Onsager's bound for 48 line charges in a round harmonic trap

48 classical line charges (or point vortices) move in a plane: 25 of kind A (charge q = 1, stiffness s = 1), 20 of kind B (charge q = 1, stiffness s = 3) and 3 of kind C (charge q = 1, stiffness s = 4). A pair at distance r has the energy −qq′ ln r, and the trap gives each particle qsρ²/2, where ρ is its distance from the centre. Enclose the lowest energy E₀.

Bounds are rounded outwards (lower ones down, upper ones up). Percentage gaps come from the printed bounds.

Onsager's idea is to smear each charge over a disc of radius a. By Newton's theorem that can only lower the repulsions, and it adds the self-energy q²(1/8 − ½ ln a). The result is a charged fluid, whose energy is convex in its density, so it can't lie below the fluid's equilibrium.

The fluid. A layer that encloses the charge y balances at ρ² = y/s, and adds (y/2)(1 − ln(y/s)) per unit charge, whose integral is y²(3/8 − ¼ ln(y/s)). Stiffer kinds lie inside, with empty gaps between them.
kind | y | ρ | energy
C | 0 to 3 | 0 to 0.866 | 4.0223
B | 3 to 23 | 1 to 2.769 | −74.3776
A | 23 to 48 | 4.796 to 6.928 | −1149.5177
The total is −1219.8730.

Smearing also raises a particle's trap energy by (1/4)qsa². The two costs are least at a² = q/s, when the disc has the fluid's density, and then total q²(3/8 − ½ ln a). The table uses the unrounded a.
kind | a | cost each | cost in all
A | 1 | 0.375 | 9.3750
B | 0.5774 | 0.649653 | 12.9931
C | 0.5 | 0.721574 | 2.1647
Subtracting 24.5328 gives E₀ ≥ −1244.406.

The best of 300 numerical descents gives −1244.406 ≤ E₀ ≤ −1243.544. Its particles lie at these ρ:
kind | fluid | crystal | 2a | median distance to the nearest particle of any kind
A | 4.80–6.93 | 12 at 5.60–5.75, 13 at 5.95–6.21 | 2.00 | 1.59
B | 1.00–2.77 | 7 at 1.37–1.49, 13 at 2.23–2.37 | 1.15 | 0.97
C | 0.00–0.87 | 3 at 0.51 | 1.00 | 0.88

Overlapping discs account for 17.0% of the gap (uncertified, from unrounded values): 25 AA pairs within 2.00, the closest at 1.52 (14.3%); 25 BB pairs within 1.15, the closest at 0.93 (2.4%); 5 BC pairs within 1.08, the closest at 0.98 (0.1%) and 3 CC pairs within 1.00, the closest at 0.88 (0.2%). The rest is the smeared crystal's energy above the fluid's. Relative to Σq² = 48, the gap is 1.8%. Other shapes, each at its best size, do no better:
smearing | lower bound | gap
hollow rings | −1246.73 | 6.6%
Gaussian clouds | −1245.34 | 3.7%
discs of one radius, 0.703 | −1246.32 | 5.8%